A ladder of bounds on the lowest ¹Ag, ³Bu and ¹Bu levels of He₂H₂⁴⁺ (R × 5R/4 rectangle, R = 1.5 bohr)

Two electrons move in the continuum around fixed nuclei: He(1), H(1), He(2) and H(2) go round a rectangle, whose side He(1)–H(1) is R and whose side H(1)–He(2) is 5R/4, where R = 1.5. In atomic units Ĥ = h₁ + h₂ + 1/r₁₂, with h = −∇²/2 − 2/r_He(1) − 1/r_H(1) − 2/r_He(2) − 1/r_H(2). Energies omit the nuclear repulsion, 2·2/1.5 + 2·2/1.875 + 1/2.401 + 4/2.401 ≈ 6.882. The point group is C2h, with He(1) at (1.20, 0, 0), H(1) at (0.26, 1.17, 0), He(2) at (−1.20, 0, 0) and H(2) at (−0.26, −1.17, 0). In each of the sectors ¹Ag (totally symmetric), ³Bu (transforming like x) and ¹Bu, the levels are E₀ ≤ E₁ ≤ …, with each multiplet counted once. Enclose E₀.

Bounds are rounded outwards (lower ones and ρ down, upper ones up). Percentage gaps come from the printed numbers.

The simplest bound unites the centres. With the hydrogen-like g_A = −∇²/2 − 6/r_A, h = (1/3)g_He(1) + (1/6)g_H(1) + (1/3)g_He(2) + (1/6)g_H(2), so dropping the repulsion and filling each g's shells gives at least −36 for singlets (1s²) and −22.5 for triplets (1s 2s). The states of h below −0.92 are counted by the eigenvalues above 1 of its Birman–Schwinger kernel. Expanding that in 2024 Sturmians, with a bound on the rest, shows that eigenvalue number 28 is at most 0.974, so there are only 27: 9×ag + 9×bu + 5×au + 4×bg. Gaussian orbitals |i⟩ approximate those, and 3×bu + 3×ag + 2×bg more allow for correlation. Bounds on their residuals prove h ≥ Σ eᵢ|i⟩⟨i| − 0.92(1 − P), where P projects on all 35. These are the main ones used below, with their radius about the centre of charge, their mean inverse distance from each kind of centre (which shows where they sit) and their e:

orbital | √⟨r²⟩ | ⟨1/r_He(1)⟩ | ⟨1/r_H(1)⟩ | e
1ag | 1.26 | 1.11 | 0.71 | −4.280
1bu | 1.41 | 1.28 | 0.61 | −3.924
2bu | 1.57 | 0.61 | 0.93 | −2.859
2ag | 1.58 | 0.87 | 0.80 | −2.614
3bu | 2.9 | 0.51 | 0.39 | −1.674

¹Ag has 12·13/2 (ag⊗ag) + 12·13/2 (bu⊗bu) + 5·6/2 (au⊗au) + 6·7/2 (bg⊗bg) = 192 configurations. ³Bu has 12·12 (ag⊗bu) + 5·6 (au⊗bg) = 174 configurations. ¹Bu has 12·12 (ag⊗bu) + 5·6 (au⊗bg) = 174 configurations. Without repulsion a configuration has its bare energy, the sum of its e. A state with an electron outside P is only known to lie above −4.280 − 0.92 = −5.200, a ceiling on every bound from these orbitals. Bazley's projection restores part of the repulsion: by Cauchy–Schwarz, 1/r₁₂ is at least the operator that is (Q r₁₂ Q)⁻¹ on a set Q of configurations and 0 elsewhere, so that replacement lowers every level.

Alone in Q, a configuration is lifted by 1/⟨r₁₂⟩, which is less than its true ⟨1/r₁₂⟩, while the others stay at their bare energies. The lowest few are:

sector | configuration | bare | ⟨r₁₂⟩ | bare + 1/⟨r₁₂⟩ | ⟨1/r₁₂⟩
¹Ag | (1ag)² | −4.280 − 4.280 = −8.560 | 1.616 | −7.94 | 0.848
¹Ag | (1bu)² | −3.924 − 3.924 = −7.848 | 1.752 | −7.28 | 0.897
¹Ag | 1ag 2ag | −4.280 − 2.614 = −6.894 | 1.796 | −6.34 | 0.818
¹Ag | 1bu 2bu | −3.924 − 2.859 = −6.783 | 1.969 | −6.28 | 0.626
³Bu | 1ag 1bu | −4.280 − 3.924 = −8.204 | 2.276 | −7.76 | 0.482
³Bu | 1ag 2bu | −4.280 − 2.859 = −7.139 | 2.040 | −6.65 | 0.558
³Bu | 1bu 2ag | −3.924 − 2.614 = −6.538 | 2.152 | −6.07 | 0.553
³Bu | 1ag 3bu | −4.280 − 1.674 = −5.954 | 2.911 | −5.61 | 0.413
¹Bu | 1ag 1bu | −4.280 − 3.924 = −8.204 | 1.116 | −7.31 | 1.22
¹Bu | 1ag 2bu | −4.280 − 2.859 = −7.139 | 1.725 | −6.56 | 0.736
¹Bu | 1bu 2ag | −3.924 − 2.614 = −6.538 | 1.713 | −5.95 | 0.844
¹Bu | 1ag 3bu | −4.280 − 1.674 = −5.954 | 2.888 | −5.61 | 0.469

With Q made of all configurations of the lowest orbitals (52 s in all), each sector's first two levels are bounded as follows:

orbitals | size of Q in ¹Ag | E₀ ≥ | E₁ ≥ | size of Q in ³Bu | E₀ ≥ | E₁ ≥ | size of Q in ¹Bu | E₀ ≥ | E₁ ≥
1 | 1 | −7.941 | −7.848 | 0 | −8.204 | −7.139 | 0 | −8.204 | −7.139
2 | 2 | −7.932 | −7.127 | 1 | −7.765 | −7.139 | 1 | −7.309 | −7.139
3 | 4 | −7.928 | −7.124 | 2 | −7.765 | −6.649 | 2 | −7.308 | −6.559
4 | 6 | −7.926 | −7.099 | 4 | −7.756 | −6.649 | 4 | −7.280 | −6.547
6 | 10 | −7.914 | −7.094 | 6 | −7.749 | −6.640 | 6 | −7.278 | −6.543
9 | 18 | −7.910 | −7.078 | 13 | −7.745 | −6.633 | 13 | −7.256 | −6.537
13 | 31 | −7.908 | −7.076 | 24 | −7.745 | −6.626 | 24 | −7.254 | −6.522
27 | 115 | −7.905 | −7.064 | 101 | −7.742 | −6.622 | 101 | −7.241 | −6.517
31 | 157 | −7.898 | −7.053 | 141 | −7.739 | −6.616 | 141 | −7.226 | −6.513
35 | 192 | −7.895 | −7.031 | 174 | −7.736 | −6.616 | 174 | −7.200 | −6.510

For a normalized ψ of K symmetrized correlated Gaussians, λ = ⟨Ĥ⟩ is an upper bound and r = (Ĥ − λ)ψ is the residual. If λ < ρ ≤ E₁, then (Ĥ − E₀)(Ĥ − ρ) ≥ 0, which gives Temple's E₀ ≥ λ − ‖r‖²/(ρ − λ). Even with half its kinetic energy, h is certified to stay above −6.9. So with T the electrons' kinetic energy and any s > 0, Ĥ + c ≥ (T + s)/2 for c = 13.8 + s/2. Dividing the product by Ĥ + c discounts the residual's short wavelengths, and gives the weighted bound E₀ ≥ λ − μ(ρ + c)/(ρ − λ) for a certified μ ≥ 2⟨r|(T + s)⁻¹|r⟩. Both norms are rounded up far enough to cover the rounding of λ.

¹Ag has ρ = −7.031, s = 2 and c = 14.8:

K | λ | ‖r‖² | μ | Temple's bound | weighted bound | seconds
4 | −7.807 | 5.55 | 0.127 | −14.96 | −9.079 | 0.3
8 | −7.857 | 3.67 | 0.0428 | −12.31 | −8.260 | 0.7
16 | −7.872 | 2.46 | 0.0129 | −10.80 | −7.992 | 1.2
32 | −7.8763 | 1.09 | 0.00259 | −9.17 | −7.9002 | 3.1
64 | −7.87728 | 0.503 | 0.000377 | −8.472 | −7.88075 | 9.0
128 | −7.877406 | 0.180 | 4.56×10⁻⁵ | −8.091 | −7.877825 | 28
256 | −7.8774208 | 0.0935 | 5.85×10⁻⁶ | −7.988 | −7.8774745 | 100

In the last row ρ − λ = 0.8464208, so the weighted bound subtracts 5.85×10⁻⁶·7.769/0.8464208 ≤ 0.0000537.

³Bu has ρ = −6.616, s = 2 and c = 14.8:

K | λ | ‖r‖² | μ | Temple's bound | weighted bound | seconds
4 | −7.687 | 5.62 | 0.0829 | −12.94 | −8.321 | 0.3
8 | −7.719 | 3.80 | 0.0228 | −11.17 | −7.889 | 0.6
16 | −7.7273 | 1.75 | 0.00617 | −9.31 | −7.7728 | 1.3
32 | −7.72941 | 0.814 | 0.00106 | −8.461 | −7.73721 | 3.0
64 | −7.729783 | 0.344 | 0.000130 | −8.039 | −7.730739 | 8.8
128 | −7.729827 | 0.152 | 1.64×10⁻⁵ | −7.867 | −7.729948 | 29
256 | −7.7298323 | 0.0706 | 2.43×10⁻⁶ | −7.7933 | −7.7298502 | 100

In the last row ρ − λ = 1.1138323, so the weighted bound subtracts 2.43×10⁻⁶·8.184/1.1138323 ≤ 0.0000179.

¹Bu has ρ = −6.51, s = 2 and c = 14.8:

K | λ | ‖r‖² | μ | Temple's bound | weighted bound | seconds
4 | −7.068 | 4.97 | 0.107 | −15.98 | −8.658 | 0.3
8 | −7.100 | 3.46 | 0.0482 | −12.97 | −7.778 | 0.5
16 | −7.118 | 2.03 | 0.0149 | −10.46 | −7.322 | 1.1
32 | −7.1249 | 1.02 | 0.00277 | −8.79 | −7.1623 | 2.4
64 | −7.12600 | 0.461 | 0.000447 | −7.875 | −7.13202 | 7.7
128 | −7.126149 | 0.230 | 5.75×10⁻⁵ | −7.500 | −7.126923 | 27
256 | −7.1261682 | 0.0778 | 6.89×10⁻⁶ | −7.253 | −7.1262609 | 100

In the last row ρ − λ = 0.6161682, so the weighted bound subtracts 6.89×10⁻⁶·8.29/0.6161682 ≤ 0.0000927.

Here are the lower bounds together. In brackets is each one's gap to the best upper bound, relative to the ionization energy (the ion's ground energy, from a separate trial function, less this level's upper bound: −4.279 + 7.877 = 3.598 for ¹Ag, −4.279 + 7.729 = 3.450 for ³Bu, −4.279 + 7.126 = 2.847 for ¹Bu).

method | ¹Ag | ³Bu | ¹Bu
united centres | −36 (782%) | −22.5 (428%) | −36 (1014%)
bare | −8.560 (19%) | −8.204 (14%) | −8.204 (38%)
Bazley, one configuration | −7.941 (1.8%) | −7.765 (1.0%) | −7.309 (6.4%)
Bazley, 35 orbitals | −7.895 (0.49%) | −7.736 (0.18%) | −7.200 (2.6%)
Temple | −7.988 (3.1%) | −7.7933 (1.8%) | −7.253 (4.5%)
weighted | −7.8774745 (0.0015%) | −7.7298502 (0.00052%) | −7.1262609 (0.0033%)
E₀ ∈ | [−7.8774745, −7.8774208] | [−7.7298502, −7.7298323] | [−7.1262609, −7.1261682]

³Bu − ¹Ag is in [0.1475706, 0.1476422], and the first row whose bound on ³Bu proves that order is "Bazley, one configuration". ¹Bu − ¹Ag is in [0.7511599, 0.7513063], and the first row whose bound on ¹Bu proves that order is "Bazley, one configuration". Adding at least 6.882 for the centres puts ¹Ag above −0.996, at least 3.004 above separated ground-state He⁺ + He⁺ + H⁺ + H⁺ (−2 − 2 = −4). Adding at least 6.882 for the centres puts ³Bu above −0.848, at least 3.152 above separated ground-state He⁺ + He⁺ + H⁺ + H⁺. The lowest triplet is ³Bu, as the same methods give ³Ag ≥ −6.341, ³Au ≥ −6.148 and ³Bg ≥ −5.807. The last trial functions have these means, which are not bounds (Σ runs over the electrons, and equivalent centres are averaged):

state | kinetic energy | r₁₂ | 1/r₁₂ | Σ1/r_He(1) | Σ1/r_H(1)
¹Ag | 3.357 | 2.10 | 0.570 | 2.267 | 1.368
³Bu | 4.056 | 2.36 | 0.461 | 2.414 | 1.295
¹Bu | 3.273 | 1.38 | 0.948 | 2.156 | 1.362